A sum of squares for the transverse-field Ising model on a graph of six sites and eight bonds

Each site has a spin ½ with Pauli matrices X, Y, Z, and a string is a product of these. Enclose the lowest eigenvalue E₀ of
  (a) H = −Z₁Z₂ − 4Z₁Z₃ − 4Z₂Z₄ − 4Z₃Z₅ − 4Z₃Z₆ − 4Z₄Z₅ − 4Z₄Z₆ − 4Z₅Z₆ − 4X₁ − 4X₂ − X₃ − X₄ − 2X₅ − 2X₆
  (b) H = −Z₁Z₂ − Z₁Z₃ − Z₂Z₄ − Z₃Z₅ − Z₃Z₆ − Z₄Z₅ − Z₄Z₆ − Z₅Z₆ − X₁ − X₂ − X₃ − X₄ − X₅ − X₆

Bounds are rounded outwards (lower ones down, upper ones up). Unless stated otherwise, percentages come from the rounded numbers as printed.

(a) Giving each term its own lowest eigenvalue, E₀ ≥ −43. The aim is to write the energy as a constant plus squares A†A, whose means cannot be negative. H is unchanged by the site permutations (5 6) and (1 2)(3 4). Average the ground state over the group that these generate, and write ≃ between operators that then have equal means. Then H ≃ −Z₁Z₂ − 8Z₁Z₃ − 16Z₃Z₅ − 4Z₅Z₆ − 8X₁ − 2X₃ − 4X₅. In A†A, two strings with real coefficients leave a cross term only if they commute, and a relative factor i reverses that. Take
  A₁ = 4 − 3X₁ − 2Z₁Z₄
    A₁² = 29 − 24X₁ − 16Z₁Z₄
  A₂ = 6Y₃Z₅ − 6Y₃Z₆ − Y₅Z₆
    A₂² = 73 − 72Z₅Z₆ + 12Y₃Y₅
  A₃ = 12Z₁ − Z₂ − 8Z₃ − 7iY₁
    A₃†A₃ = 258 − 24Z₁Z₂ − 192Z₁Z₃ − 168X₁ + 16Z₂Z₃ ≃ 258 − 24Z₁Z₂ − 192Z₁Z₃ − 168X₁ + 16Z₁Z₄
  A₄ = 8Z₃ − 8Z₆ − iY₃ + 2iY₆
    A₄†A₄ = 133 − 128Z₃Z₆ − 16X₃ − 32X₆ − 4Y₃Y₆ ≃ 133 − 128Z₃Z₅ − 16X₃ − 32X₅ − 4Y₃Y₅
Let W = A₁² + A₂² + A₃†A₃ + 3A₄†A₄, and compare it with the energy term by term:
operator | coefficient in W | in 24H
Z₁Z₂ | −24 | −24
Z₁Z₃ | −192 | −192
Z₃Z₅ | 3·(−128) = −384 | −384
Z₅Z₆ | −72 | −96
X₁ | −24 − 168 = −192 | −192
X₃ | 3·(−16) = −48 | −48
X₅ | 3·(−32) = −96 | −96
Z₁Z₄ | −16 + 16 = 0 | 0
Y₃Y₅ | 12 + 3·(−4) = 0 | 0
1 | 29 + 73 + 258 + 3·133 = 759 | 0
So 24H ≃ W − 759 − 24Z₅Z₆. As ⟨W⟩ ≥ 0 and no string's mean exceeds 1 in size, E₀ ≥ (−759 − 24)/24 = −261/8 = −32.625.

For an upper bound, take these blocks side by side (unnormalized, with Z = 1 on ↑):
  6|↑↑↑⟩ + 2|↑↓↑⟩ + 2|↓↑↑⟩ + |↓↓↑⟩ on sites 1, 2 and 3, with ⟨X₁⟩ = ⟨X₂⟩ = 28/45, ⟨Z₂⟩ = ⟨Z₁Z₃⟩ = 7/9, ⟨X₃⟩ = 0, ⟨Z₃⟩ = 1, ⟨Z₁Z₂⟩ = 29/45
  7|↑↑↑⟩ + |↑↑↓⟩ + |↑↓↑⟩ on sites 4, 5 and 6, with ⟨X₄⟩ = 0, ⟨Z₄⟩ = 1, ⟨X₅⟩ = ⟨X₆⟩ = 14/51, ⟨Z₅⟩ = ⟨Z₆⟩ = ⟨Z₄Z₅⟩ = ⟨Z₄Z₆⟩ = 49/51, ⟨Z₅Z₆⟩ = 47/51
A term's mean is the product of its parts' means in the blocks. This gives ⟨H⟩ = −29/45 − 4·(7/9) − 4·(7/9) − 4·(49/51) − 4·(49/51) − 4·(49/51) − 4·(49/51) − 4·(47/51) − 4·(28/45) − 4·(28/45) − 2·(14/51) − 2·(14/51) ≤ −32.0013.

Hence −32.625 ≤ E₀ ≤ −32.0013, a gap of 1.9% of the trial energy's depth below the spectrum's mean (at 0). Numerically (uncertified) E₀ ≈ −32.2985, so the lower bound has 52% of the slack. Of the unrounded lower bound's slack in the ground state, in shares rounded to add up, the squares in turn hold 17%, 36%, 17%, 21%, and the leftover terms 9%.

(b) Term by term, E₀ ≥ −14. Average as before. Then H ≃ −Z₁Z₂ − 2Z₁Z₃ − 4Z₃Z₅ − Z₅Z₆ − 2X₁ − 2X₃ − 2X₅. Take
  A₁ = 6 − 2Z₁Z₂ − 2Z₁Z₃ − 4X₁ − Z₁Z₄
    A₁² = 61 − 24Z₁Z₂ − 24Z₁Z₃ − 48X₁ − 12Z₁Z₄ + 8Z₂Z₃ + 4Z₂Z₄ + 4Z₃Z₄ ≃ 61 − 24Z₁Z₂ − 20Z₁Z₃ − 48X₁ − 4Z₁Z₄ + 4Z₃Z₄
  A₂ = 3Z₂Z₄ − 8Z₄Z₅ + 3Z₄Z₆ + X₄ − iZ₃Y₅ + 5iZ₄Y₅ + 2Z₃Z₄
    A₂†A₂ = 113 − 48Z₂Z₅ + 18Z₂Z₆ + 12Z₂Z₃ − 48Z₅Z₆ + 16Z₃Z₄X₅ − 80X₅ − 32Z₃Z₅ + 12Z₃Z₆ + 10Y₄Y₅ − 10Z₃Z₄ ≃ 113 − 30Z₁Z₅ + 12Z₁Z₄ − 48Z₅Z₆ + 16Z₃Z₄X₅ − 80X₅ − 20Z₃Z₅ + 10Y₃Y₅ − 10Z₃Z₄
  A₃ = 10 − 2Z₂Z₄ − 7Z₄Z₅ − 4X₄ + iZ₃Y₅ + iZ₄Y₅
    A₃†A₃ = 171 − 40Z₂Z₄ − 140Z₄Z₅ − 80X₄ + 28Z₂Z₅ − 14Z₃Z₄X₅ − 14X₅ − 8Y₄Y₅ + 2Z₃Z₄ ≃ 171 − 40Z₁Z₃ − 140Z₃Z₅ − 80X₃ + 28Z₁Z₅ − 14Z₃Z₄X₅ − 14X₅ − 8Y₃Y₅ + 2Z₃Z₄
Let W = 10A₁² + 5A₂†A₂ + 6A₃†A₃:
operator | in W | in 240H
Z₁Z₂ | 10·(−24) = −240 | −240
Z₁Z₃ | 10·(−20) + 6·(−40) = −440 | −480
Z₃Z₅ | 5·(−20) + 6·(−140) = −940 | −960
Z₅Z₆ | 5·(−48) = −240 | −240
X₁ | 10·(−48) = −480 | −480
X₃ | 6·(−80) = −480 | −480
X₅ | 5·(−80) + 6·(−14) = −484 | −480
Z₁Z₄ | 10·(−4) + 5·12 = 20 | 0
Z₃Z₄ | 10·4 + 5·(−10) + 6·2 = 2 | 0
Z₁Z₅ | 5·(−30) + 6·28 = 18 | 0
Z₃Z₄X₅ | 5·16 + 6·(−14) = −4 | 0
Y₃Y₅ | 5·10 + 6·(−8) = 2 | 0
1 | 10·61 + 5·113 + 6·171 = 2201 | 0
So 240H ≃ W − 2201 − 40Z₁Z₃ − 20Z₃Z₅ + 4X₅ − 20Z₁Z₄ − 2Z₃Z₄ − 18Z₁Z₅ + 4Z₃Z₄X₅ − 2Y₃Y₅. Thus E₀ ≥ (−2201 − 40 − 20 − 4 − 20 − 2 − 18 − 4 − 2)/240 = −2311/240 ≥ −9.6292.

For an upper bound, take these blocks side by side:
  7|↑↑⟩ + 2|↑↓⟩ + 2|↓↑⟩ + |↓↓⟩ on sites 1 and 2, with ⟨X₁⟩ = ⟨X₂⟩ = 16/29, ⟨Z₁⟩ = ⟨Z₂⟩ = 24/29, ⟨Z₁Z₂⟩ = 21/29
  6|↑↑⟩ + |↑↓⟩ + |↓↑⟩ on sites 3 and 6, with ⟨X₃⟩ = ⟨X₆⟩ = 6/19, ⟨Z₃⟩ = ⟨Z₆⟩ = 18/19, ⟨Z₃Z₆⟩ = 17/19
  6|↑↑⟩ + |↑↓⟩ + |↓↑⟩ on sites 4 and 5, with ⟨X₄⟩ = ⟨X₅⟩ = 6/19, ⟨Z₄⟩ = ⟨Z₅⟩ = 18/19, ⟨Z₄Z₅⟩ = 17/19
This gives ⟨H⟩ = −21/29 − (24/29)·(18/19) − (24/29)·(18/19) − (18/19)·(18/19) − 17/19 − 17/19 − (18/19)·(18/19) − (18/19)·(18/19) − 16/29 − 16/29 − 6/19 − 6/19 − 6/19 − 6/19 ≤ −9.1407.

Hence −9.6292 ≤ E₀ ≤ −9.1407, a gap of 5.3% of the trial energy's depth below the spectrum's mean (at 0). Numerically E₀ ≈ −9.2296, so the lower bound has 82% of the slack. The squares hold 21%, 26%, 18%, and the leftover terms 35%.